The scattering length of the potential r e^(−r) + 4r e^(−2r) in the s wave, bounded by its Born series

In the continuum in three dimensions, H = −∇² + g v(r) (ħ = 1, mass ½), with v(r) = r e^(−r) + 4r e^(−2r). At zero energy and ℓ = 0 the radial function R approaches 1 − a/r. How tightly do N Born terms confine a at g = −0.43 and g = 12, and what changes with v multiplied by e^(−r)?

Bounds are rounded outwards (lower ones down, upper ones up), as is the limit on the eigenvalues x, but coefficients in formulas go to the nearest. Percentages, except shares of μ, come from the printed numbers.

Expand r R = Σ(−g)ⁿfₙ from the free solution f₀ = r. Later orders are bounded and solve −fₙ₊₁″ = v fₙ with fₙ₊₁(0) = 0. Then a = m₀g − m₁g² + m₂g³ − …, with mₙ = fₙ₊₁(∞).

v f₀ = r²e^(−r) + 4r²e^(−2r)
f₁ = 15/2 − (6 + 4r + r²)e^(−r) − (3/2 + 2r + r²)e^(−2r)
m₀ = 15/2 = 7.5
v f₁ = 15r e^(−r)/2 + (24r − 4r² − r³)e^(−2r) − (51r/2 + 18r² + 5r³)e^(−3r) − (6r + 8r² + 4r³)e^(−4r)
f₂ = 37753/2592 − (15 + 15r/2)e^(−r) − (15/4 + 23r/8 − 7r²/4 − r³/4)e^(−2r) + (301/81 + 119r/18 + 28r²/9 + 5r³/9)e^(−3r) + (15/32 + 37r/32 + 7r²/8 + r³/4)e^(−4r)
m₁ = 37753/2592 ≈ 14.56520
m₂ ≈ 30.68875, m₃ ≈ 65.38460, m₄ ≈ 139.5603, m₅ ≈ 297.9787, m₆ ≈ 636.2570

These are moments of a positive measure μ on the eigenvalues x of the Birman–Schwinger kernel K = √v (−∇²)⁻¹ √v, and a = ∫ g dμ/(1 + gx). Here Tr K = 3 and Tr K² = 2047/432 ≈ 4.7384, which exceeds each x², so 0 < x < 1/0.45. For g > −0.45, Jensen's inequality for dμ shows that (15g/2)/(1 + 37753g/19440) is below a for repulsion and above it for attraction. For x dμ it gives a ≤ 15g/2 − (37753g²/2592)/(1 + 2.10699g). For (1 − 0.45x)dμ, whose mean is (m₁ − 0.45m₂)/(m₀ − 0.45m₁) ≈ 0.798661, it gives a ≥ 1.47620g/(1 + 0.798661g) + 6.02380g/(1 + 20g/9). With m₀m₂ − m₁² ≈ 18.021, m₀m₃ − m₁m₂ ≈ 43.397 and m₁m₃ − m₂² ≈ 10.540, the two-point Gauss rule sharpens the first formula to (15g/2 + 3.49609g²)/(1 + 2.40817g + 0.584900g²). Decimals are shown rounded, while these formulas, the Born sums and the bounds use unrounded ones. The tables use such rules for N moments, fixing nodes at the ends of the range as needed (Radau, Lobatto), and gaps are relative to a as found by direct integration.

At g = −0.43 the sector has no bound state, since 0.43 < 0.45:
N | Born sum | lower | upper | gap
1 | −3.225 | −72.6 | −3.2 | 195%
2 | −5.918 | −63.9 | −19.5 | 125%
3 | −8.358 | −59.3 | −31.8 | 77%
4 | −10.59 | −53.1 | −35.50 | 49%
5 | −12.65 | −38.5 | −35.6543 | 8.0%
6 | −14.53 | −35.83 | −35.66223 | 0.47%
7 | −16.26 | −35.6656 | −35.6623831 | 0.0090%
Direct integration (uncertified) gives −35.6623869, so the four-term sum misses by 70% and the Gauss rule by 0.46%.

At g = 12 the series diverges, its radius being below m₀/m₁ ≈ 0.5149:
N | Born sum | lower | upper | gap
1 | 90.00 | 3.25 | 90.0 | 1530%
2 | −2007 | 3.70 | 14.20 | 185%
3 | 51020 | 4.28 | 10.21 | 105%
4 | −1305000 | 5.19 | 9.23 | 71%
5 | 3.342×10⁷ | 5.23 | 6.05 | 14%
6 | −8.563×10⁸ | 5.602 | 6.01 | 7.2%
7 | 2.194×10¹⁰ | 5.606 | 5.688 | 1.4%
Direct integration (uncertified) gives 5.662, so the upper bound has 88% of the slack at N = 4.

With v multiplied by e^(−r):
v f₀ = r²e^(−2r) + 4r²e^(−3r)
f₁ = 145/216 − (3/8 + r/2 + r²/4)e^(−2r) − (8/27 + 16r/27 + 4r²/9)e^(−3r)
m₀ = 145/216 ≈ 0.6712963
m₁ ≈ 0.2452720, m₂ ≈ 0.09650257, m₃ ≈ 0.03831930
Now Tr K = 59/108 ≈ 0.54630, so 0 < x < 1/1.83. For g > −1.83, 0.511307g/(1 + 0.308711g) + 0.159990g/(1 + 100g/183) ≤ a ≤ 145g/216 − 0.245272g²/(1 + 0.393451g). At g = −0.43 that is −0.34345 ≤ a ≤ −0.343243, around the integrated −0.34326110, a gap of 0.060% instead of 77%. The Gauss rule (145g/216 + 0.0529877g²)/(1 + 0.444304g + 0.0185801g²) gives a ≤ −0.34326099. Numerically, the largest x is 1/2.514 instead of 1/0.4683, and its share of μ 91% instead of 90%.